A particle in a convex octagon

The vertices are A(0, 0), B(6, 0), C(7, 1), D(9, 4), E(8, 7), F(7, 8), G(1, 9) and H(0, 5). Bound the lowest eigenvalue λ of the continuum −∇² with hard walls.

Bounds are rounded outwards (lower ones down, upper ones up), and mean energies are rounded up. Gaps and errors come from the printed bounds.

Each side has a linear function d that vanishes on it, and a point's distance from it is d/|∇d|.

side | function | length | value at (4, 4) | length/distance
AB | d₁ = y | 6 | 4 | 3/2
BC | d₂ = y + 6 − x | √2 | 6 | 1/3
CD | d₃ = 2y + 19 − 3x | √13 | 15 | 13/15
DE | d₄ = 31 − 3x − y | √10 | 15 | 2/3
EF | d₅ = 15 − x − y | √2 | 7 | 2/7
FG | d₆ = 55 − x − 6y | √37 | 27 | 37/27
GH | d₇ = 4x + 5 − y | √17 | 17 | 1
HA | d₈ = x | 5 | 4 | 5/4

The area is S = 65.5, the perimeter P = 30.802, and the last column adds up to Q = 7.2728. As 3d₃ + d₆ + 10d₈ = 112, the inradius is R ≤ 112/(3√13 + √37 + 10) ≤ 4.164. With j = 2.4048255… the first zero of J₀, the classical inequalities for convex regions give:

name | inequality | bound
Hersch | λ ≥ (π/2R)² | 0.1423
Makai | λ ≥ (πP/4S)² | 0.1364
Faber–Krahn | λ ≥ πj²/S | 0.2773
Pólya–Szegő | λ ≤ j²Q/2S | 0.3211
Pólya | λ ≤ (πP/2S)² | 0.5457

Next, |∇ψ|² = (∂yψ)² + (∂xψ)². The longest chords in these directions are 9×(0, 1) (between G and (1, 0)) and 9×(1, 0) (between D and (0, 4)). On a chord t×v, the squared derivative along v costs at least π²/t², so λ ≥ π²(1/81 + 1/81) ≥ 0.2436.

Barta's bound is the infimum of −∇²φ/φ for a positive φ. With φ = d₁^0.7 d₂^0.1 d₃^0.6 d₄^0.5 d₆^0.9 d₇^0.3 d₈^0.7 that ratio is

0.21/d₁² + 0.18/d₂² + 3.12/d₃² + 2.5/d₄² + 3.33/d₆² + 3.57/d₇² + 0.21/d₈² − 0.14/(d₁d₂) − 1.68/(d₁d₃) + 0.7/(d₁d₄) + 7.56/(d₁d₆) + 0.42/(d₁d₇) − 0.6/(d₂d₃) − 0.2/(d₂d₄) + 0.9/(d₂d₆) + 0.3/(d₂d₇) + 0.14/(d₂d₈) − 4.2/(d₃d₄) + 9.72/(d₃d₆) + 5.04/(d₃d₇) + 2.52/(d₃d₈) − 8.1/(d₄d₆) + 3.3/(d₄d₇) + 2.1/(d₄d₈) − 1.08/(d₆d₇) + 1.26/(d₆d₈) − 1.68/(d₇d₈).

Exact Bernstein coefficients on 18 triangles show it to be at least 0.209. At (4.6, 4.2), where d = (4.2, 5.6, 13.6, 13, 6.2, 25.2, 19.2, 4.6), it is 0.2096. This bound is below Faber–Krahn's.

Crouzeix–Raviart elements prove λ₂ ≥ 0.706, so Temple's bound is mean − variance/(0.706 − mean). The trial states are d₁d₂d₃d₄d₅d₆d₇d₈ times a polynomial. The mean energy and variance below belong to the polynomial that is best for Temple, and Rayleigh's upper bound has its own.

degree | terms | mean | variance | Temple | Rayleigh | gap/Rayleigh | time
0 | 1 | 0.3640 | 0.11927 | 0.0152 | 0.3640 | 96% | 10 ms
1 | 3 | 0.3449 | 0.0906 | 0.0939 | 0.3446 | 73% | 10 ms
2 | 6 | 0.3255 | 0.07614 | 0.1253 | 0.3134 | 60% | 20 ms
4 | 15 | 0.3210 | 0.06703 | 0.1468 | 0.2998 | 51% | 20 ms
6 | 28 | 0.31841 | 0.05862 | 0.1671 | 0.2947 | 43% | 30 ms
8 | 45 | 0.3152 | 0.0522 | 0.1816 | 0.2927 | 38% | 40 ms

Lehmann–Goerisch with 981 quintic finite-element functions gives 0.2908471 ≤ λ ≤ 0.2908478. Measured from the latter, Temple's error at degree 8 is about 59 times Rayleigh's. At C, with 168.7°, ψ grows as r^1.07, but these polynomials as r².